An off-centre donor in a parabolic wire

The confinement has ω_x = 0.1 and ω_y = 0.1. In effective atomic units and without spin, H = ½p² + 0.005(x − 3)² + 0.005y² − 1/r. Enclose E, the lowest level with even parity under y → −y and odd parity under z → −z, in the 3D continuum.

Bounds, including intermediate ones, are rounded outwards (lower ones down, upper ones up). Gaps and percentages come from the printed numbers.

Expanded, H = H₀ − 1/r with H₀ = ½p² + 0.005ρ² − 0.03x + 0.045, where ρ² = x² + y². Its normal modes have Ω = 0.1 along x; Ω = 0.1 along y, and motion along z is free. So its spectrum in the sector starts at E₀ = 0.1.

Dropping the harmonic terms leaves the Coulomb level n = 2, so E ≥ −1/8. Giving 0.445p² to the attraction puts its level n = 2 at −0.125/0.89. Then H₀ − 0.445p² starts at 0.1·√0.11 ≥ 0.0331. Together, E ≥ −0.1074. From above, the trial function r e^(−λr) with nℓ, abs(m) = 2p, 0 has ⟨H⟩ = 0.5λ² − 0.5λ + 0.045 + 0.015/λ², and λ = 0.62 gives E ≤ −0.0337.

To prove E ≥ ε, show that H − ε has no negative eigenvalue. For a share t of the kinetic energy, write H − ε = [t(p² + λ²)/2 − 1/r] + W. The bracket is diagonal in the Sturmians, which are Coulomb functions with the common exponent λ and ⟨1/r⟩ = 1. Its entries are tλn − 1, with n = radial nodes + ℓ + 1, so only the first few are negative. If W ≥ 0, then W ≥ WP(PWP)⁻¹PW for any projector P (Aronszajn), and with P on a few Sturmians that leaves a finite matrix. For one function φ, with w = ⟨s, Wφ⟩ on each Sturmian s, the determinant changes sign, so that one negative eigenvalue is lifted, if ⟨φ, Wφ⟩ + Σw²/(tλn − 1) < 0. Sturmians left out of a table have w = 0.

Take t = 0.57, λ = 0.7 and ε = −0.077. Then H₀ − 0.285p² starts at 0.1·√0.43 ≥ 0.065574. That is at least ε + tλ²/2 = 0.06265, so W ≥ 0. For the single Sturmian φ with nℓ, abs(m) = 2p, 0,
  Wφ = [0.602/r − 0.123 + 0.005ρ² − 0.03x]φ.
The table has each operator's element between s and φ at λ = 1. By scaling, w is their sum with the weights −0.123/0.7 ≈ −0.17571, 0.005/0.7³ ≈ 0.014577 and −0.03/0.7² ≈ −0.061224, plus 0.602 for s = φ.
s (nℓ, abs(m)) | overlap | ρ² | x | w | tλn − 1 | w²/(tλn − 1)
2p, 0 | 2 | 6 | 0 | 0.3380 | −0.202 | −0.5656
3p, 0 | −1 | −9 | 0 | 0.04452 | 0.197 | 0.01006
3d, 1 | 0 | 0 | −3 | 0.1837 | 0.197 | 0.1713
4p, 0 | 0 | 9√10/5 | 0 | 0.08297 | 0.596 | 0.01155
4d, 1 | 0 | 0 | √6/2 | −0.07498 | 0.596 | 0.009433
4f, 0 | 0 | −12√10/5 | 0 | −0.1106 | 0.596 | 0.02052
5p, 0 | 0 | −3√5/5 | 0 | −0.01956 | 0.995 | 3.8e-4
5f, 0 | 0 | 6√5/5 | 0 | 0.03911 | 0.995 | 0.0015
The last column and ⟨φ, Wφ⟩ = 0.3380 add up to −0.0029 < 0. That lifts the bracket's only negative entry, so E ≥ −0.077.

A mixture φ = Σ c·s does better, at t = 0.82, λ = 0.5 and ε = −0.063. Then H₀ − 0.41p² starts at 0.1·√0.18 ≥ 0.042426. That covers ε + tλ²/2 = 0.0395. With ⟨X⟩ for ⟨s, Xφ⟩ at λ = 0.5,
  w = ⟨s, Wφ⟩ = 0.09·n·c − 0.017⟨1⟩ + 0.005⟨ρ²⟩ − 0.03⟨x⟩.
s (nℓ, abs(m)) | c | ⟨1⟩ | ⟨ρ²⟩ | ⟨x⟩ | w | tλn − 1 | w²/(tλn − 1)
2p, 0 | 20 | 72.000 | 672.00 | 43.101 | 4.4430 | −0.18 | −109.67
3p, 0 | 4 | −16.000 | −672.00 | −47.505 | −0.58285 | 0.23 | 1.4770
3d, 1 | −4 | −21.551 | −532.85 | −168.00 | 1.6621 | 0.23 | 12.011
4p, 0 | 0 | −12.6491 | 0 | 8.35616 | −0.035650 | 0.64 | 0.00199
4d, 1 | −1 | 1.7980 | 364.60 | 0 | 1.4324 | 0.64 | 3.2059
4f, 2 | 0 | 0 | 0 | 54.384 | −1.6315 | 0.64 | 4.1591
4f, 0 | 0 | 0 | −607.16 | −42.125 | −1.7721 | 0.64 | 4.9068
5p, 0 | 0 | 0 | 300.53 | 13.367 | 1.1016 | 1.05 | 1.1557
5d, 1 | 0 | 3.7417 | 113.00 | 36.661 | −0.59844 | 1.05 | 0.341
5f, 2 | 0 | 0 | 0 | 6.2283 | −0.18685 | 1.05 | 0.0333
5f, 0 | 0 | 0 | −171.73 | −4.8244 | −0.71392 | 1.05 | 0.485
5g, 1 | 0 | 0 | 251.28 | 0 | 1.2564 | 1.05 | 1.5034
6p, 0 | 0 | 0 | −113.59 | −5.7966 | −0.39405 | 1.46 | 0.106
6d, 1 | 0 | 0 | −211.61 | 0 | −1.0581 | 1.46 | 0.767
6f, 2 | 0 | 0 | 0 | −12.000 | 0.36000 | 1.46 | 0.0888
6f, 0 | 0 | 0 | 182.15 | 9.2952 | 0.63189 | 1.46 | 0.273
6g, 1 | 0 | 0 | 102.716 | 0 | 0.51358 | 1.46 | 0.181
7d, 1 | 0 | 0 | 62.847 | 0 | 0.31424 | 1.87 | 0.0528
7g, 1 | 0 | 0 | −77.681 | 0 | −0.38841 | 1.87 | 0.0807
Here Σ cw = 78.45 and the last column sums to −78.84. Their total is negative, so E ≥ −0.063.

Now P takes all Sturmians with n ≤ N. The upper bound is Rayleigh–Ritz's in the same shells, with its own λ, and both are checked in interval arithmetic.
N | functions | λ | t | lower | upper | gap/binding | seconds, given λ
2 | 1 | 0.7 | 0.57 | −0.077 | −0.033 | 0.28 | 0.03
3 | 3 | 0.6 | 0.67 | −0.0641 | −0.0536 | 0.066 | 0.03
4 | 7 | 0.6 | 0.66 | −0.0613 | −0.0571 | 0.026 | 0.03
6 | 22 | 0.6 | 0.65 | −0.05966 | −0.05926 | 0.0025 | 0.03
8 | 50 | 0.8 | 0.42 | −0.059474 | −0.059429 | 2.8e-4 | 0.05
11 | 125 | 0.8 | 0.42 | −0.0594478 | −0.05944615 | 1.0e-5 | 0.1
15 | 308 | 1 | 0.28 | −0.059446757 | −0.059446725 | 2.0e-7 | 0.5
The binding energy obeys 0.159446725 ≤ E₀ − E ≤ 0.159446757, and relative gaps use its lower end. The earlier lower bounds fall short of the best upper one by 41% (free atom), 30% (shared kinetic energy), 11% (one-function projection) and 2.2% (mixture).

Perturbation theory from −1/8 adds 0.105 at first order, and −0.04224 (ℓ = 1), −0.0702 (ℓ = 2) and −0.02496 (ℓ = 3) at second order. Its total, −0.1574, is below the best lower bound by 61% of the binding energy.

Keeping only the lowest angular momenta, at N = 11 and the same λ, with t searched afresh:
max ℓ | its weight in ψ at N = 15 (uncertified) | lower | upper
1 | 0.8661 | −0.080 | −0.036
2 | 0.1135 | −0.0633 | −0.0552
3 | 0.0143 | −0.0606 | −0.0578
4 | 0.0051 | −0.05970 | −0.05913
5 | 5.9e-4 | −0.059535 | −0.05932

The best Ritz function's moments (uncertified), with the first trial's in brackets, are ⟨1/r⟩ ≈ 0.265 (0.310), ⟨x²⟩ ≈ 5.70 (3.90), ⟨y²⟩ ≈ 3.36 (3.90), ⟨z²⟩ ≈ 16.3 (11.7) and ⟨x⟩ ≈ 1.39 (0).

Varying the offset, which leaves E₀ the same:
offset | binding at least | at most
0.3 | 0.18491 | 0.18492
1.8 | 0.17558 | 0.17559
3 | 0.15944 | 0.15945
3.9 | 0.14356 | 0.14357

The sector's lowest level of H + gx is concave in g, and its slope is the mean ⟨x⟩. So the chords between lower bounds at ±g and E ≤ −0.059446725 enclose that mean.
g | lower at g | lower at −g | mean ≥ | ≤
0.009 | −0.049261598 | −0.074613936 | 1.13 | 1.69
0.0009 | −0.058224591 | −0.060718208 | 1.357 | 1.413
0.00009 | −0.059322343 | −0.059571664 | 1.3820 | 1.3883